Glauber dynamics of the Ising model with mixed couplings on the anisotropic honeycomb lattice

Every site of the anisotropic honeycomb lattice (each site has 2 zigzag bonds and 1 vertical bond) has a spin + or −. A configuration's weight has a factor 4/3 per zigzag bond with equal spins and 1/4 per vertical bond with equal spins. At rate 1 each site is redrawn given the rest. Bound the generator's least nonzero decay rate Δ, for all large periodic systems whose sides are multiples of 6 cells.

All bounds and ranges are rounded outwards (lower limits down, upper ones up). The percentage width comes from the printed bounds.

Dobrushin's bound. A one-site difference between two coupled copies heals at rate 1. It spreads to a neighbour no faster than its influence, the total variation by which it changes that neighbour's law. So Δ ≥ 1 − Σ influence. Throughout, outside neighbours are treated as independent, even if shared or adjacent, which only adds cases. A site's law, as one neighbour (the partner) changes, with one row for each value of its odds:
other neighbours | odds +:− without the partner | P(+) if the partner is +, − | influence
zigzag bond:
zigzag +, vertical + | 1:3 | 4/13, 1/5 | 7/65
zigzag +, vertical − | 16:3 | 64/73, 4/5 | 28/365
zigzag −, vertical + | 3:16 | 1/5, 9/73 | 28/365
zigzag −, vertical − | 3:1 | 4/5, 9/13 | 7/65
vertical bond:
zigzag ++ | 16:9 | 4/13, 64/73 | 540/949
zigzag +− | 1:1 | 1/5, 4/5 | 3/5
zigzag −− | 9:16 | 9/73, 9/13 | 540/949
Here 1 − (2·7/65 + 1·3/5) gives Δ ≥ 12/65.

Pairs. Minus the generator is a sum H of projectors hₓ = 1 − (conditional average over site x), which commute unless adjacent, so H² ≥ H + Σ{h,h′} over bonds. Also {h,h′} ≥ −c(h + h′), with c the two sites' maximal correlation given the rest. The largest distinct values:
bond | their odds without each other | joint weights | c²
zigzag | 1:3, 1:3 | [[4,9], [9,36]] | 63²/(13·45·13·45) = 49/4225
vertical | 1:1, 1:1 | [[1,4], [4,1]] | 15²/(5·5·5·5) = 9/25
So the largest c on each bond equals the largest influence, and this gains nothing on Dobrushin.

The coefficient of h may depend on the other sites, which h leaves alone. An exact check shows {h,h′} + ah + a′h′ ≥ 0 with these a, listed by the site's odds without its partner, for partner +, −:
zigzag bond: 1:3 → 0.11, 0.11; 16:3 → 0.11, 0.08; 3:16 → 0.08, 0.11; 3:1 → 0.11, 0.11
vertical bond: 16:9 → 0.57, 0.58; 1:1 → 0.61, 0.61; 9:16 → 0.58, 0.57
Over its bonds, a site's a add up to 2·0.11 + 0.57 = 0.79 amid zigzag ++, vertical +; 2·0.11 + 0.58 = 0.8 amid zigzag ++, vertical −; 0.11 + 0.08 + 0.61 = 0.8 amid zigzag +−, vertical +; 0.08 + 0.11 + 0.61 = 0.8 amid zigzag +−, vertical −; 2·0.11 + 0.58 = 0.8 amid zigzag −−, vertical +; 2·0.11 + 0.57 = 0.79 amid zigzag −−, vertical −. The largest possible sum is 0.8, so Δ ≥ 0.2.

Clusters. A semidefinite program shares the products in H² among the bonds and the connected sets of k sites, so that each set's Σb{h,h′} + Σah is ≥ 0 for every boundary. Then Δ ≥ 1 − Σa, summed over the sets that contain a site.
k | shapes | boundary cases | Δ ≥ (each a constant) | Δ ≥ (each a depends on the neighbours) | unknowns in the latter | seconds
2 | 2 | 16 | 0.184 | 0.219 | 14 | 0.02
3 | 2 | 60 | 0.206 | 0.227 | 55 | 0.06
4 | 5 | 187 | 0.224 | 0.2306 | 132 | 1
5 | 8 | 698 | 0.226 | 0.2319 | 345 | 25
Without the positive products of non-neighbours, k = 5 gives 0.229.

Upper bound. Δ ≤ ⟨H²⟩/⟨H⟩ for any test function. Take Σεₓuₓ, with u = 1, −1 on +, − and ε changing sign across vertical bonds only. With dₓ = hₓuₓ, the ratio is 1 + 2Σ_bonds Re(ε*ε′)⟨dd′⟩/Σ_sites |ε|²⟨d²⟩. Each average lies between its extremes over all boundary conditions of a surrounding patch:
patch | ⟨d²⟩ | ⟨dd′⟩ zigzag | ⟨dd′⟩ vertical | Δ ≤
6 sites (0.01 s) | 0.593 to 0.649 | −0.0607 to −0.0522 | 0.339 to 0.374 | 0.317
10 sites (0.01 s) | 0.611 to 0.633 | −0.0589 to −0.0541 | 0.349 to 0.37 | 0.278
14 sites (0.03 s) | 0.616 to 0.628 | −0.0576 to −0.0555 | 0.361 to 0.365 | 0.249
20 sites (0.4 s) | 0.62 to 0.624 | −0.0569 to −0.0561 | 0.362 to 0.365 | 0.2401
Per cell, the last is 1 + (−4·0.0561 − 2·0.362)/(2·0.624). So 0.2319 ≤ Δ ≤ 0.2401, a width of 3.4% of the upper bound.